The magnetization curve of a spin-(½, 1) Heisenberg strip with two sites, one triangle and one square per cell

Each cell n ∈ ℤ has spins aₙ and bₙ of lengths ½ and 1 (ħ = 1), and

H = H₀ − h Sᶻ_total, with H₀ = Σₙ [aₙ·bₙ + bₙ·aₙ₊₁ + aₙ·aₙ₊₁ + bₙ·bₙ₊₂].

Bound M, the ground state's Sᶻ per cell, for h ≥ 0.

Bounds on energies, M and h are rounded outwards (lower ones down, upper ones up). Widths come from the printed bounds.

Let e(h) be the ground-state energy per cell. At h = 4, the translates of

K = 0.6 a₂·b₂ + 0.4 a₃·b₃ + 0.4 b₁·a₂ + 0.6 b₂·a₃ + a₂·a₃ + b₁·b₃ − 2 aᶻ₂ − 2 aᶻ₃ − 1.6 bᶻ₁ − 0.8 bᶻ₂ − 1.6 bᶻ₃

add up to H. The lowest sectors of K begin at −3.826 for total Sᶻ = 0 (26 states), −4.209 for 1 (22), −4.481 for 2 (13) and −4.462 for 3 (5). So e(4) ≥ −4.481.

Below, L ≤ e comes in the same way from clusters of up to nine spins, with optimized weights. These are separate certificates, which are not printed, and L(4) = −4.26 improves on the bound from K. A matrix-product state with ⟨H₀⟩ ≤ ε and magnetization m (both rounded safely) gives e ≤ U = ε − hm, rounded up. Reversing all spins shows that M ≥ 0 for h > 0. A ground state at h is a trial state at h′, so (h′ − h)M ≤ U(h) − L(h′), and the best h′ on each side gives the last column. A cluster certificate proves M = 1.5 for h > 5.418.

h | ε | m | U | L | proved M
0 | −2.2129 | 0 | −2.2129 | −2.405 | within ±0.31
0.5 | −2.1823 | 0.1215 | −2.243 | −2.442 | 0 to 0.43
1 | −2.0867 | 0.2489 | −2.3356 | −2.537 | 0 to 0.54
1.5 | −1.9863 | 0.322 | −2.4693 | −2.677 | 0.04 to 0.66
2 | −1.7098 | 0.4814 | −2.6726 | −2.883 | 0.15 to 0.78
2.5 | −1.418 | 0.6111 | −2.9457 | −3.134 | 0.27 to 0.88
3 | −1.061 | 0.7409 | −3.2837 | −3.453 | 0.40 to 0.98
3.5 | −0.6275 | 0.8742 | −3.6872 | −3.84 | 0.55 to 1.12
4 | −0.1145 | 1.011 | −4.1585 | −4.26 | 0.70 to 1.23
4.5 | 0.4645 | 1.1473 | −4.6983 | −4.804 | 0.87 to 1.31
5 | 1.1262 | 1.2864 | −5.3058 | −5.379 | 1.04 to 1.39
5.5 | 2.25 | 1.5 | −6 | −6 | 1.5

The trial magnetization rises at every step of this grid until it saturates.

At h = 2.5, the rows 1 and 4 give (−2.537 + 2.9457)/1.5 ≤ M ≤ (−2.9457 + 4.26)/1.5. That interval depends on the cluster (a run of sites in the order a₁, b₁, a₂, …) as follows. The row b₁…b₃ beats the −4.481 of K on the same cluster, because K has simple weights in place of the optimal ones.

best of up to three clusters of each length, by the sum of both L | L(1) | L(4) | M(2.5) | width, as a part of saturation | time
b₁…b₃ | −3.12 | −4.471 | 0 to 1.02 | 68% | 0.1 s
a₁…b₃ | −2.902 | −4.446 | 0.02 to 1.01 | 66% | 0.3 s
a₁…a₄ | −2.827 | −4.424 | 0.07 to 0.99 | 61% | 0.3 s
a₁…b₄ | −2.804 | −4.424 | 0.09 to 0.99 | 60% | 1 s
first table (up to 9 spins) | −2.537 | −4.26 | 0.27 to 0.88 | 41% | 3 s

The rounded table can't prove an exactly flat plateau, but it limits how wide one can be. A state of magnetization M has ⟨H₀⟩ ≥ L + hM for every row of the first table. To be a ground state it must lie at or below every trial energy, which is possible only between the fields listed here for chosen values of M.

M | ⟨H₀⟩ ≥ | lowest h | highest h
0 | −2.405 | 0 | (−2.0867 + 2.405)/0.2489 ≤ 1.28
1/2 | −1.883 | (−1.883 + 2.0867)/(0.5 − 0.2489) ≥ 0.81 | (−0.6275 + 1.883)/(0.8742 − 0.5) ≤ 3.36
1 | −0.26 | (−0.26 + 1.061)/(1 − 0.7409) ≥ 3.09 | (1.1262 + 0.26)/(1.2864 − 1) ≤ 4.85